Handy–Bessis bounds for a superconducting island with Josephson energy −15 cos φ − 2.4 cos 3φ + 0.8 cos 4φ

A superconducting island has H = 4n² + V in units of its charging energy e²/2C, with V = −15 cos φ − 2.4 cos 3φ + 0.8 cos 4φ. The phase φ has period 2π, and n = −i d/dφ counts Cooper pairs, with no cut-off. V has a local minimum of −16.6 at φ = 0; a local maximum of 18.2 at φ = π. Bound the lowest level, E₀.

Bounds, including derived ones, are rounded outwards (lower ones down, upper ones up). Widths come from the printed numbers.

The lowest state has no node, so cₜ = ∫ψ cos tφ dφ are the moments of a positive measure. For a test function h, (H − E)h = R with
  R = −4h″ + (−15 cos φ − 2.4 cos 3φ + 0.8 cos 4φ − E)h.
At E = E₀, ∫Rψ dφ = 0. Taking h = cos tφ gives
  0.4cₜ₊₄ − 1.2cₜ₊₃ − 7.5cₜ₊₁ + [4t² − E]cₜ − 7.5cₜ₋₁ − 1.2cₜ₋₃ + 0.4cₜ₋₄ = 0
With c₀ = 1, in terms of E, c₁, c₂ and c₃,
  c₄ = 1.25E + 18.75c₁ + 3c₃
  c₅ = 18.75 + 3.75E + 46.25c₁ + 2.5Ec₁ + 21.75c₂ + 8c₃
  c₆ = 56.25 + 11.25E + 160.5c₁ + 7.5Ec₁ + 24.25c₂ + 2.5Ec₂ + 42.75c₃
  c₇ = (2748 + 915E + 13313c₁ + 360Ec₁ + 1464c₂ + 120Ec₂ + 1512c₃ + 40Ec₃)/16
  c₈ = (13853 + 670E + 50E² + 5862c₁ + 2580Ec₁ + 10917c₂ + 360Ec₂ − 444c₃ + 240Ec₃)/16

Their Toeplitz matrix must be positive. Where that fails, some h has R > 0, which the integral above forbids at E₀. At E = −12.5,
  h = 2.6 + cos 2φ
  h″ = −4 cos 2φ
  R = 32.5 − 47.7 cos φ + 28.9 cos 2φ − 13.74 cos 3φ + 2.08 cos 4φ − 1.2 cos 5φ + 0.4 cos 6φ
R is positive, with minimum 1.2 at φ = 0. As h > 0 too, the local energy E + R/h exceeds E, and E₀ > −12.5 (Barta).
At E = −10.25,
  h = 36.9 + 46.7 cos φ + 17.5 cos 2φ + 4 cos 3φ + cos 4φ
  h″ = −46.7 cos φ − 70 cos 2φ − 36 cos 3φ − 16 cos 4φ
  R = 23.575 − 39.875 cos φ + 30.085 cos 2φ − 23.63 cos 3φ + 17.73 cos 4φ − 9.82 cos 5φ + 2.2 cos 6φ + 0.4 cos 7φ + 0.4 cos 8φ
R is positive, with minimum 0.33 at φ ≈ ±0.335. Also h > 0, so E₀ > −10.25.
At E = −6,
  h = −0.4 − 2 cos φ − cos 2φ
  h″ = 2 cos φ + 4 cos 2φ
  R = 12.6 − 5.3 cos φ − 5 cos 2φ + 7.66 cos 3φ + 2.08 cos 4φ + 0.4 cos 5φ − 0.4 cos 6φ
R is positive, with minimum 1.0 at φ ≈ ±0.822. Here h changes sign at φ ≈ ±1.33. Kept only where h < 0, so that hR < 0, the test function is a trial state of energy below E, so E₀ < −6.
At E = −10.17,
  h = −34.1 − 48 cos φ − 16.7 cos 2φ − 4 cos 3φ − cos 4φ
  h″ = 48 cos φ + 66.8 cos 2φ + 36 cos 3φ + 16 cos 4φ
  R = 17.603 − 23.77 cos φ + 3.881 cos 2φ + 10.71 cos 3φ − 13.85 cos 4φ + 8.34 cos 5φ − 1.88 cos 6φ − 0.4 cos 7φ − 0.4 cos 8φ
R is positive, with minimum 0.23 at φ = 0. Here h changes sign at φ ≈ ±2.77, so E₀ < −10.17.
The table has the best bounds found as more moments are used, each with an exactly checked h. Diagonalization guides the search for E. The interval's width is relative to the first excitation energy, E₁ − E₀ ≈ 11.0.

moments up to | largest parity block | E₀ | width | seconds
harmonic 4 | 3 | [−16.7, 18.4] | 3.2 | 0.05
harmonic 6 | 4 | [−11.8, −6.9] | 0.45 | 0.05
harmonic 8 | 5 | [−10.243, −10.181] | 0.0056 | 0.07
harmonic 10 | 6 | [−10.223, −10.204] | 0.0017 | 0.07
harmonic 12 | 7 | [−10.21347, −10.21288] | 5.4×10⁻⁵ | 0.08
harmonic 14 | 8 | [−10.213179, −10.213168] | 1.0×10⁻⁶ | 0.09
harmonic 16 | 9 | [−10.2131739, −10.2131731] | 7.3×10⁻⁸ | 0.1

E₀ is concave in the coefficient of cos 3φ in V, with slope ⟨cos 3φ⟩. The same method gives E₀ ≥ −10.305393 at −2.8 and E₀ ≥ −10.125397 at −2. The chords to E₀ ≤ −10.2131731 at −2.4 put ⟨cos 3φ⟩ in [0.219, 0.231], and diagonalization gives 0.225.

Let E* be the lowest level for V = −15 cos φ − 1.2 cos 3φ + 0.8 cos 4φ. With test functions h,
  R = −4h″ + (−15 cos φ − 1.2 cos 3φ + 0.8 cos 4φ − E)h
  0.4cₜ₊₄ − 0.6cₜ₊₃ − 7.5cₜ₊₁ + [4t² − E]cₜ − 7.5cₜ₋₁ − 0.6cₜ₋₃ + 0.4cₜ₋₄ = 0
  c₄ = 1.25E + 18.75c₁ + 1.5c₃
  c₅ = 18.75 + 1.875E + 18.125c₁ + 2.5Ec₁ + 20.25c₂ + 1.25c₃
  c₆ = (450 + 45E + 759c₁ + 60Ec₁ − 170c₂ + 40Ec₂ + 330c₃)/16
At E = −10.15,
  h = 1150 + 1400 cos φ + 460 cos 2φ + 100 cos 3φ + cos 4φ
  h″ = −1400 cos φ − 1840 cos 2φ − 900 cos 3φ − 16 cos 4φ
  R = 1112.9 − 1126.6 cos φ + 123 cos 2φ + 337.5 cos 3φ − 595.85 cos 4φ + 276.5 cos 5φ + 124 cos 6φ + 39.4 cos 7φ + 0.4 cos 8φ
R is positive, with minimum 55 at φ ≈ ±0.420. Also h > 0, so E* > −10.15.
At E = −9.8,
  h = −463 − 680 cos φ − 200 cos 2φ − 50 cos 3φ − cos 4φ
  h″ = 680 cos φ + 800 cos 2φ + 450 cos 3φ + 16 cos 4φ
  R = 592.2 − 838.4 cos φ + 643 cos 2φ − 498.9 cos 3φ + 338.8 cos 4φ − 144.5 cos 5φ − 50 cos 6φ − 19.4 cos 7φ − 0.4 cos 8φ
R is positive, with minimum 22 at φ = 0. Here h changes sign at φ ≈ ±2.45, so E* < −9.8.
Moments up to harmonic 16 put E* in [−9.9634717, −9.9634715], and E* − E₀ in [0.2497014, 0.2497024].